From DQG towards DQG+T1+T2, one inequality at a time: singlet Ga₂ at 4.2 Å, (6e, 8o)

The bond is stretched from 2.49 to 4.2 Å. H is the Coulomb Hamiltonian of 6 electrons in the 8 natural orbitals of a ¹Ag CASSCF/cc-pVDZ solution, with 28 inner orbitals (7 ag, 1 b₁g, 3 b₂g, 3 b₃g, 1 au, 7 b₁u, 3 b₂u, 3 b₃u) kept full. This finite model is defined by its integrals in double precision, and its lower bounds say nothing about the continuum.

Orbitals (D2h labels; main atomic weights):
1 (ag): σ; Ga 4s 97%
2 (b₁u): σ*; Ga 4s 97%
3 (ag): σ; Ga 4p 97%
4 (b₁u): σ*; Ga 4p 98%
5 (b₂u), 6 (b₃u): π; Ga 4p 90%, non-valence 10%
7 (b₂g), 8 (b₃g): π*; Ga 4p 93%

The determinant Φ with occupations |22200000⟩ lies at −3846.3551 hartree. E is H's lowest singlet eigenvalue, in millihartree (mEh) from there, and −E will be called the correlation energy. Starting from the DQG lower bound, how much does each short violated inequality of type T1 or T2 buy?

Energy bounds are rounded outwards (lower ones down, upper ones up). The gaps and percentages that follow come from the printed numbers.

⟨H⟩ is linear in the one- and two-electron density matrices (the moments), so its minimum under conditions that every state obeys is a lower bound, here certified in interval arithmetic. The minimizing moments are called the optimum. With annihilators a, occupations n = a†a and their total N, ⟨B†B⟩ ≥ 0 for any linear combination B of monomials aa (D), a†a† (Q) or a†a (G). For aaa (T1) or a†aa (T2), the three-electron terms cancel in ⟨B†B + BB†⟩ ≥ 0. The moments are spin-invariant, and obey the sum rules ⟨X(N − 6)⟩ = ⟨XS_z⟩ = 0 for X = 1 or a†a.

Full CI (176 ¹Ag functions) gives a state Ψ with the leading weights |22200000⟩ 0.797, |22020000⟩ 0.123, |11200110⟩ 0.013, |11201001⟩ 0.013, |20200020⟩ 0.0041, |20200002⟩ 0.0041 and occupations 1.932, 1.921, 1.719, 0.273, 0.039, 0.039, 0.038, 0.038. Ψ proves E ≤ −81.5982 and is numerically exact, so a lower bound's gap to that is its own slack. DQG gives E ≥ −87.30, a gap of 7.0% of the correlation energy, and DQG+T1+T2 gives E ≥ −81.6298 (0.039%, in 0.7 s). Each step below finds a few monomials that expose a violation in the last optimum, imposes the condition on all their combinations (a small block of its matrix), and minimizes again. Progress is given as a share of the way from DQG to DQG+T1+T2. Moments are uncertified, and those of the DQG optimum include the occupations 1.916, 1.901, 1.673, 0.289, 0.059, 0.059, 0.052, 0.052.

Step 1. The optimum violates T1 on orbitals 1, 3 [σ] and 4 [σ*]. For B = a₄↑a₃↑a₁↓ (braces are anticommutators), {B†, B} = n₁↓n₃↑n₄↑ + (1−n₁↓)(1−n₃↑)(1−n₄↑) = 1 − n₁↓ − n₃↑ − n₄↑ + n₁↓n₃↑ + n₁↓n₄↑ + n₃↑n₄↑ has the mean 0.004 in Ψ, but −0.005 in that optimum. Then E ≥ −87.28, up by 0.02, and 0.4% of the way.

Step 2. The optimum violates T1 on orbitals 1, 3 [σ] and 4 [σ*]. Take B₁ = a₄↑a₃↓a₃↑ and B₂ = a₄↑a₃↓a₁↑.
rounded mean of | Ψ | after step 1
{B₁†, B₁} = n₃↑n₃↓n₄↑ + (1−n₃↑)(1−n₃↓)(1−n₄↑) = 1 − n₃↑ − n₃↓ − n₄↑ + n₃↑n₃↓ + n₃↑n₄↑ + n₃↓n₄↑ | 0.002 | 0.011
{B₂†, B₂} = n₁↑n₃↓n₄↑ + (1−n₁↑)(1−n₃↓)(1−n₄↑) | 0.004 | 0.000
{B₁†, B₂} = [n₃↓n₄↑ − (1−n₃↓)(1−n₄↑)]a†₃↑a₁↑ = −(1 − n₃↓ − n₄↑)a†₃↑a₁↑ | 0.002 | 0.011
In the last column B₂ has a mean square of about zero, which by Cauchy–Schwarz leaves no room for such a cross term. For B = B₁ − B₂, ⟨B†B + BB†⟩ = 0.011 + 0.000 − 2×0.011 = −0.011, against 0.002 in Ψ. Then E ≥ −87.20, up by 0.08, and 1.8% of the way.

Step 3. The optimum violates T2 on orbitals 1 [σ], 2 [σ*], 3 [σ] and 4 [σ*]. Take B₁ = a†₂↓a₄↑a₃↑ and B₂ = a†₂↓a₂↑a₁↑.
rounded mean of | Ψ | after step 2
{B₁†, B₁} = (1−n₂↓)n₃↑n₄↑ + n₂↓(1−n₃↑)(1−n₄↑) = n₂↓ − n₂↓n₃↑ − n₂↓n₄↑ + n₃↑n₄↑ | 0.004 | 0.009
{B₂†, B₂} = n₁↑n₂↑(1−n₂↓) + (1−n₁↑)(1−n₂↑)n₂↓ | 0.003 | 0.001
{B₁†, B₂} = [(1−n₂↓) + n₂↓]a†₃↑a†₄↑a₂↑a₁↑ = a†₃↑a†₄↑a₂↑a₁↑ | 0.000 | −0.011
In the last column the cross term's size exceeds the Cauchy–Schwarz limit √(0.009×0.001) = 0.003. For B = B₁ + B₂, ⟨B†B + BB†⟩ = 0.009 + 0.001 − 2×0.011 = −0.012, against 0.007 in Ψ. Then E ≥ −87.16, up by 0.04, and 2.5% of the way.

Step 4. The optimum violates T2 on orbitals 3 [σ], 4 [σ*], 5 [π] and 8 [π*]. Take B₁ = a†₅↓a₈↑a₄↑, B₂ = a†₄↓a₄↑a₃↑ and B₃ = a†₈↓a₅↑a₄↑.
rounded mean of | Ψ | after step 3
{B₁†, B₁} = n₄↑(1−n₅↓)n₈↑ + (1−n₄↑)n₅↓(1−n₈↑) = n₅↓ − n₄↑n₅↓ + n₄↑n₈↑ − n₅↓n₈↑ | 0.0095 | 0.0209
{B₂†, B₂} = n₃↑n₄↑(1−n₄↓) + (1−n₃↑)(1−n₄↑)n₄↓ | 0.0001 | 0.0088
{B₃†, B₃} = n₄↑n₅↑(1−n₈↓) + (1−n₄↑)(1−n₅↑)n₈↓ | 0.0095 | 0.0057
{B₁†, B₂} = −[n₄↑ + (1−n₄↑)]a†₄↓a†₈↑a₅↓a₃↑ = −a†₄↓a†₈↑a₅↓a₃↑ | 0.0000 | 0.0081
{B₁†, B₃} = −[n₄↑ + (1−n₄↑)]a†₈↑a†₈↓a₅↓a₅↑ = −a†₈↑a†₈↓a₅↓a₅↑ | −0.0095 | −0.0085
{B₂†, B₃} = −[n₄↑ + (1−n₄↑)]a†₃↑a†₈↓a₅↑a₄↓ = −a†₃↑a†₈↓a₅↑a₄↓ | 0.0000 | 0.0074
For B = B₁ − B₂ + B₃, the last column gives ⟨B†B + BB†⟩ = 0.0209 + 0.0088 + 0.0057 − 2×0.0081 − 2×0.0085 − 2×0.0074 = −0.0126, against 0.0001 in Ψ. Then E ≥ −87.10, up by 0.06, and 3.5% of the way.

Step 5. The optimum violates T2 on orbitals 3 [σ], 4 [σ*], 6 [π] and 7 [π*]. Take B₁ = a†₆↓a₇↑a₄↑, B₂ = a†₄↓a₄↑a₃↑ and B₃ = a†₇↓a₆↑a₄↑.
rounded mean of | Ψ | after step 4
{B₁†, B₁} = n₄↑(1−n₆↓)n₇↑ + (1−n₄↑)n₆↓(1−n₇↑) = n₆↓ − n₄↑n₆↓ + n₄↑n₇↑ − n₆↓n₇↑ | 0.010 | 0.019
{B₂†, B₂} = n₃↑n₄↑(1−n₄↓) + (1−n₃↑)(1−n₄↑)n₄↓ | 0.000 | 0.010
{B₃†, B₃} = n₄↑n₆↑(1−n₇↓) + (1−n₄↑)(1−n₆↑)n₇↓ | 0.009 | 0.004
{B₁†, B₂} = −[n₄↑ + (1−n₄↑)]a†₄↓a†₇↑a₆↓a₃↑ = −a†₄↓a†₇↑a₆↓a₃↑ | 0.000 | 0.009
{B₁†, B₃} = −[n₄↑ + (1−n₄↑)]a†₇↑a†₇↓a₆↓a₆↑ = −a†₇↑a†₇↓a₆↓a₆↑ | −0.009 | −0.009
{B₂†, B₃} = −[n₄↑ + (1−n₄↑)]a†₃↑a†₇↓a₆↑a₄↓ = −a†₃↑a†₇↓a₆↑a₄↓ | 0.000 | 0.008
For B = B₁ − B₂ + B₃, the last column gives ⟨B†B + BB†⟩ = 0.019 + 0.010 + 0.004 − 2×0.009 − 2×0.009 − 2×0.008 = −0.019, against 0.001 in Ψ. Then E ≥ −86.90, up by 0.20, and 7.1% of the way.

Step 6. The optimum violates T2 on orbitals 1 [σ], 2 [σ*], 3 [σ] and 4 [σ*]. Take B₁ = a†₂↓a₃↑a₁↑, B₂ = a†₁↓a₃↑a₂↑ and B₃ = a†₃↓a₄↑a₃↑.
rounded mean of | Ψ | after step 5
{B₁†, B₁} = n₁↑(1−n₂↓)n₃↑ + (1−n₁↑)n₂↓(1−n₃↑) = n₂↓ − n₁↑n₂↓ + n₁↑n₃↑ − n₂↓n₃↑ | 0.019 | 0.024
{B₂†, B₂} = (1−n₁↓)n₂↑n₃↑ + n₁↓(1−n₂↑)(1−n₃↑) | 0.014 | 0.016
{B₃†, B₃} = n₃↑(1−n₃↓)n₄↑ + (1−n₃↑)n₃↓(1−n₄↑) | 0.006 | 0.005
{B₁†, B₂} = −[n₃↑ + (1−n₃↑)]a†₁↑a†₁↓a₂↓a₂↑ = −a†₁↑a†₁↓a₂↓a₂↑ | −0.016 | −0.015
{B₁†, B₃} = −[n₃↑ + (1−n₃↑)]a†₁↑a†₃↓a₄↑a₂↓ = −a†₁↑a†₃↓a₄↑a₂↓ | 0.000 | −0.010
{B₂†, B₃} = −[n₃↑ + (1−n₃↑)]a†₂↑a†₃↓a₄↑a₁↓ = −a†₂↑a†₃↓a₄↑a₁↓ | 0.000 | −0.007
For B = B₁ + B₂ + B₃, the last column gives ⟨B†B + BB†⟩ = 0.024 + 0.016 + 0.005 − 2×0.015 − 2×0.010 − 2×0.007 = −0.019, against 0.007 in Ψ. Then E ≥ −86.46, up by 0.44, and 15% of the way.

Step 7. The optimum violates T2 on orbitals 2 [σ*], 3 [σ] and 4 [σ*]. Take B₁ = a†₃↓a₄↑a₃↑ and B₂ = a†₄↓a₄↑a₂↑.
rounded mean of | Ψ | after step 6
{B₁†, B₁} = n₃↑(1−n₃↓)n₄↑ + (1−n₃↑)n₃↓(1−n₄↑) = n₃↓ − n₃↑n₃↓ + n₃↑n₄↑ − n₃↓n₄↑ | 0.0062 | 0.0137
{B₂†, B₂} = n₂↑n₄↑(1−n₄↓) + (1−n₂↑)(1−n₄↑)n₄↓ | 0.0001 | 0.0007
{B₁†, B₂} = −[n₄↑ + (1−n₄↑)]a†₃↑a†₄↓a₃↓a₂↑ = −a†₃↑a†₄↓a₃↓a₂↑ | −0.0001 | 0.0074
In the last column the cross term's size exceeds the Cauchy–Schwarz limit √(0.0137×0.0007) = 0.0031. For B = B₁ − 2B₂, ⟨B†B + BB†⟩ = 0.0137 + 4×0.0007 − 4×0.0074 = −0.0131, against 0.0070 in Ψ. Then E ≥ −86.45, up by 0.01, and 15% of the way.

Step 8. The optimum violates T2 on orbitals 1 [σ], 2 [σ*], 3 [σ] and 4 [σ*]. Take B₁ = a†₁↓a₄↑a₂↑, B₂ = a†₂↓a₄↑a₁↑ and B₃ = a†₄↓a₄↑a₃↑.
rounded mean of | Ψ | after step 7
{B₁†, B₁} = (1−n₁↓)n₂↑n₄↑ + n₁↓(1−n₂↑)(1−n₄↑) = n₁↓ − n₁↓n₂↑ − n₁↓n₄↑ + n₂↑n₄↑ | 0.0227 | 0.0210
{B₂†, B₂} = n₁↑(1−n₂↓)n₄↑ + (1−n₁↑)n₂↓(1−n₄↑) | 0.0166 | 0.0174
{B₃†, B₃} = n₃↑n₄↑(1−n₄↓) + (1−n₃↑)(1−n₄↑)n₄↓ | 0.0001 | 0.0078
{B₁†, B₂} = −[n₄↑ + (1−n₄↑)]a†₂↑a†₂↓a₁↓a₁↑ = −a†₂↑a†₂↓a₁↓a₁↑ | −0.0162 | −0.0152
{B₁†, B₃} = [n₄↑ + (1−n₄↑)]a†₂↑a†₄↓a₃↑a₁↓ = a†₂↑a†₄↓a₃↑a₁↓ | 0.0005 | 0.0069
{B₂†, B₃} = [n₄↑ + (1−n₄↑)]a†₁↑a†₄↓a₃↑a₂↓ = a†₁↑a†₄↓a₃↑a₂↓ | 0.0003 | 0.0058
For B = B₁ + B₂ − B₃, the last column gives ⟨B†B + BB†⟩ = 0.0210 + 0.0174 + 0.0078 − 2×0.0152 − 2×0.0069 − 2×0.0058 = −0.0096, against 0.0054 in Ψ. Then E ≥ −86.25, up by 0.20, and 19% of the way.

Some later steps, taken in the same way:
step | type | the block's lowest eigenvalue | E ≥ | of the way | gap over −E
10 | T2 | −0.0021 | −86.22 | 19% | 5.7%
15 | T2 | −0.0050 | −86.11 | 21% | 5.5%
20 | T2 | −0.0029 | −86.00 | 23% | 5.4%
30 | T1 | −0.0022 | −85.66 | 29% | 5.0%
40 | T2 | −0.0013 | −85.51 | 32% | 4.8%

At step 10, withdrawing the block of step 1, 2, 3, 4, 5, 6, 7 or 8 would cost under 0.01, 0.04, 0.03, 0.37, 0.37, 0.09, under 0.01 or 0.22 mEh. After step 40, the whole matrices still have an eigenvalue of −0.0056 in T1 and −0.010 in T2.